A parabolic quantum dot with Rashba coupling in a magnetic field

An electron in the continuum plane has H = ½π² + 1.125r² + 1.5(σ_xπ_y − σ_yπ_x) − 0.1σ_z, with π = p + 2(−y, x) for a field B = 4, Pauli matrices σ and ħ = m = e = 1. Enclose E, the second level with J = L_z + σ_z/2 = −1/2.

Bounds, including intermediate ones, are rounded outwards (lower ones down, upper ones up). Relative gaps and percentages come from the printed numbers.

The Fock–Darwin frequencies are Ω = √(2.25 + 4) = 2.5 and Ω ± B/2 = 4.5 and 0.5. With n₊ and n₋ circular quanta, L_z = n₊ − n₋ and the energy is 2.5 + 4.5n₊ + ½n₋ − 0.1σ_z. The coupling raises n₊ while turning ↑ to ↓, with the squared element (1.5·4.5)²(n₊ + 1)/2.5 = 18.225(n₊ + 1), and raises n₋ while turning ↓ to ↑, with 0.225(n₋ + 1). The sector is a chain with energies aᵢ and bonds bᵢ from i to i + 1:
i | n₊, n₋, spin | aᵢ | bᵢ²
0 | 0, 0, ↓ | 2.6 | 0.225
1 | 0, 1, ↑ | 2.9 | 18.225
2 | 1, 1, ↓ | 7.6 | 0.45
3 | 1, 2, ↑ | 7.9 | 36.45
4 | 2, 2, ↓ | 12.6 | 0.675
5 | 2, 3, ↑ | 12.9 | 54.675
6 | 3, 3, ↓ | 17.6 | 0.9
7 | 3, 4, ↑ | 17.9 | 72.9

Cutting the chain gives upper bounds. For lower bounds, Cauchy–Schwarz trades each bond b of the tail for shifts −w and −b²/w of its two sites. If the tail then stays above ε, there are at most as many levels below ε as negative pivots dᵢ = aᵢ − ε − bᵢ²/dᵢ₊₁.

Keep 3 sites, with w alternating between 0.32 and 3.8 from b₂ on. Site 3 becomes 7.9 − 3.8 − 0.45/0.32 ≥ 2.6937, and site 4 becomes 12.6 − 0.32 − 36.45/3.8 ≥ 2.6878. Every two sites these rise by 4.3 and 0.20. At ε = 2.6607:
  d₂ = 4.9393 − 0.32 ≈ 4.6193
  d₁ = 0.2393 − 18.225/4.6193 ≈ −3.7061
  d₀ = −0.0607 + 0.225/3.7061 ≈ 0.000011
With one negative pivot, E ≥ 2.6607. The plain cut at ε = 2.6651 has
  d₂ = 4.9349
  d₁ = 0.2349 − 18.225/4.9349 ≈ −3.4582
  d₀ = −0.0651 + 0.225/3.4582 ≈ −0.000037
With two negative pivots, E ≤ 2.6651.

Keep 6 sites, with w alternating between 3.7 and 0.078 from b₅ on. Site 6 becomes 17.6 − 0.078 − 54.675/3.7 ≥ 2.744972, and site 7 becomes 17.9 − 3.7 − 0.9/0.078 ≥ 2.661538. Every two sites these rise by 0.074 and 2.1. At ε = 2.661069:
  d₅ = 10.238931 − 3.7 ≈ 6.53893
  d₄ = 9.938931 − 0.675/6.53893 ≈ 9.8357031
  d₃ = 5.238931 − 36.45/9.8357031 ≈ 1.5330444
  d₂ = 4.938931 − 0.45/1.5330444 ≈ 4.6453974
  d₁ = 0.238931 − 18.225/4.6453974 ≈ −3.684307
  d₀ = −0.061069 + 0.225/3.684307 ≈ 0.00000083
With one negative pivot, E ≥ 2.661069. The plain cut at ε = 2.661106 has
  d₅ = 10.238894
  d₄ = 9.938894 − 0.675/10.23889 ≈ 9.8729689
  d₃ = 5.238894 − 36.45/9.8729689 ≈ 1.5469954
  d₂ = 4.938894 − 0.45/1.5469954 ≈ 4.6480076
  d₁ = 0.238894 − 18.225/4.6480076 ≈ −3.682141
  d₀ = −0.061106 + 0.225/3.682141 ≈ −0.00000025
With two negative pivots, E ≤ 2.661106.

In exact arithmetic, with gaps relative to the oscillator energy 2.5:
sites | first w | lower | upper | relative gap | seconds
2 | 4 | 2.65 | 3.25 | 0.24 | 0.04
3 | 0.32 | 2.6607 | 2.6651 | 0.0018 | 0.04
4 | 3.8 | 2.6608 | 2.6639 | 0.0012 | 0.04
5 | 0.11 | 2.66106 | 2.66117 | 4.4e-5 | 0.04
6 | 3.7 | 2.661069 | 2.661106 | 1.5e-5 | 0.05
8 | 3.7 | 2.661070121 | 2.661070194 | 2.9e-8 | 0.05

The eigenstate's weights on sites 0 to 5 are about 0.9669, 0.0160, 0.0135, 0.0026, 9.8e-4 and 1.5e-5 (uncertified). They give ⟨σ_z⟩ ≈ −0.963. Second-order perturbation theory from site 1 gives 2.9 + 0.225/0.3 − 18.225/4.7 ≈ −0.228, which is below the best lower bound by 116% of 2.5.

The lowest level at six values of J:
J | without the coupling | lower | upper
3/2 | 6.9 | 2.75750 | 2.75751
1/2 | 2.4 | −0.13601 | −0.13600
−1/2 | 2.6 | 0.27990 | 0.27991
−3/2 | 3.1 | 0.70091 | 0.70092
−5/2 | 3.6 | 1.12619 | 1.12620
−7/2 | 4.1 | 1.55510 | 1.55511
Of these, J = 1/2 is the lowest.